Bosons with pair hopping on the comb at filling 1

Each site of the infinite comb (a backbone of A sites, each with one B site hanging from it) holds any number of bosons, n = b†b. An A site (1/2 of all) has 2 backbone bonds and 1 tooth bond, and a B site has 1 tooth bond.
H = −Σ_backbone K_ij − ½ Σ_tooth K_ij + Σ u_i, with K_ij = b_i†b_j + 0.2b_i†²b_j² + h.c. and u = n(n − 1).
Bound e, the lowest energy per site at mean density ⟨n⟩ = 1.

Bounds and percentage ranges are rounded outwards (lower ends down, upper ends up). Gaps and other percentages come from the printed numbers.

Anderson's bound writes H as a sum of overlapping cluster Hamiltonians h, each at least its lowest level. A chemical potential handles the density: replacing u by v = u + 0.8n shifts e by 0.8. Each h conserves N = Σ n, so small N can be diagonalized (levels at or near the minimum are rounded down, to certified floors). For the tail of large N, h is bounded by a sum of one-site floors, since K_ij ≤ κ_i + κ_j with κ = 0.8n + 0.2n².
A backbone bond has h = −K₁₂ + 0.4(v₁ + v₂). On |1, 1⟩, |2, 0⟩ (symmetrized) it is [0.64, −2; −2, 1.04]. For N = 0…6 the lowest levels are 0, −0.68, −1.17, −1.46, −1.55, −1.44, −1.13. For whole n the floor is 0.2n² − 0.88n ≥ 0.6n − 2.72 on each end, so h ≥ 0.6N − 5.44, which is at least −1.24 from N = 7 on.
A tooth bond, from A to B, has h = −½K₁₂ + 0.2v₁ + v₂. On |0, 2⟩, |1, 1⟩, |2, 0⟩ it is [3.6, −½√2, −0.2; −½√2, 0.96, −½√2; −0.2, −½√2, 0.72]. For N = 0…4 the lowest levels are 0, −0.1137, 0.016, 0.405, 1.069. For whole n the floor is 0.1n² − 0.44n ≥ 0.3n − 1.36 on A and 0.9n² − 0.6n ≥ 0.3n on B, so h ≥ 0.3N − 1.36, which is at least 0.14 from N = 5 on.
So e ≥ −0.8 + 1/2 × (−1.55) + 1/2 × (−0.1137) ≥ −1.632.

For the star of bonds around an A site, let h be 0.62u + 0.21n at the centre, plus the mean of 0.38u + 0.38n − K over its 2 backbone neighbours, plus u + 0.59n − 0.5K for its tooth neighbour. For N = 0…9 the lowest levels are 0, −0.617, −1.04, −1.344, −1.543, −1.643, −1.6451, −1.55, −1.357, −1.067, and none is below −0.681 from there to N = 13. For whole n the floor is 0.32n² − 1.61n ≥ 0.4n − 3.15 on the centre, 0.09n² − 0.4n ≥ 0.4n − 1.76 on each of 2 tips and 0.9n² − 0.81n ≥ 0.4n − 0.31 on one tip, so h ≥ 0.4N − 6.98, which is at least −1.38 from N = 14 on. The stars add up to H with u replaced by u + 0.59n, so e ≥ −0.59 + 1/2 × (−1.6451) ≥ −1.413.

Trial states bound e from above. The best Gutzwiller product of one-site states that was found has probabilities P(0), P(1), … ≈ 0.149, 0.373, 0.306, 0.129, 0.035, 0.007, 0.001, <0.001, … with |⟨b⟩| = 1.23 on A, and 0.599, 0.359, 0.039, 0.003, <0.001, … with |⟨b⟩| = 0.65 on B. From its unrounded amplitudes, on-site energy 1.04 and hopping −2.343 give e ≤ −1.303. Products of clusters of 2 and 1 sites, holding 1/2 of the backbone bonds, give −1.313. Matrix-product states of bond dimension 2, 4, 8 and 12 give −1.339, −1.345, −1.346 and −1.346.

In the table, a cluster's bonds first have equal weights within a class, each with its share of its ends. Then each u, n and bond gets its own weight. The chemical potential is optimized for every entry. Sectors up to the listed N (lower for a row's smaller clusters) are certified one by one, on symmetric states, which hold the lowest level by Perron–Frobenius. A double star is a bond and every bond that touches it. An asterisk means that the tail's floor is reached, so a higher N could do better. Gaps from the reweighted bounds to −1.346 are relative to T = 2.33, the size of the hopping energy in the matrix-product state.
clusters | sites | N ≤ | states in the largest sector | e ≥ (equal) | e ≥ (reweighted) | gap | seconds
bonds | 2, 2 | 24 | 25 | −1.632 | −1.509* | 7.0% | 0.2
stars | 4 | 14 | 372 | −1.416 | −1.412 | 2.8% | 0.4
sections 2 sites long | 4 | 14 | 344 | −1.451 | −1.451 | 4.5% | 0.2
sections 3 sites long | 6 | 21 | 33176 | −1.403 | −1.401 | 2.4% | 9
double stars | 6, 4 | 21 | 32890 | −1.403 | −1.386 | 1.7% | 7

Once averaged over the lattice's symmetries, a state has the same ⟨n⟩, ⟨u⟩ and ⟨K⟩ throughout each class, and reweighting exploits that. The optimum of the equally weighted double stars has these uncertified averages (leaving out a cluster whose bonds' best weights are nearly 0, where any missing share lies):
part | averages | its best share of the class's u or K
α: 2 A sites of degree 3 | ⟨n⟩ = 1.46, ⟨u⟩ = 1.56 | 0.81
β: 2 A sites of degree 1 | ⟨n⟩ = 1.64, ⟨u⟩ = 1.93 | 0.18
γ: 2 B sites of degree 1 | ⟨n⟩ = 0.40, ⟨u⟩ = 0.06 | 1.00
1 backbone bond α–α | ⟨K⟩ = 3.44 | 0.51
2 backbone bonds α–β | ⟨K⟩ = 3.73 | 0.48
2 tooth bonds α–γ | ⟨K⟩ = 1.61 | 1.00
After reweighting, ⟨u⟩ = 1.81 on A sites, ⟨u⟩ = 0.08 on B sites, ⟨K⟩ = 3.78 on backbone bonds and ⟨K⟩ = 1.75 on tooth bonds. Leaving the weights of n, of u or of the bonds unoptimized gives −1.391, −1.397 or −1.397. With all weights free, also making equivalent sites agree on every P(n) up to n = 4 gives −1.385. Thus −1.385 ≤ e ≤ −1.346, and the Gutzwiller bound is too high by 1.8% to 3.6% of T.

With the hopping scaled by s, using reweighted stars:
s | e ≥ | Gutzwiller e ≤ | its largest |⟨b⟩|
1/4 | −0.103 | −0.035 | 0.76
1/2 | −0.404 | −0.316 | 1.01
3/4 | −0.860 | −0.756 | 1.15
5/4 | −2.018 | −1.917 | 1.29
As e is concave in s, the true hopping energy at s = 1 is at least (−2.018 + 1.346)/0.25 = −2.688 and at most (−1.346 + 0.86)/0.25 = −1.944.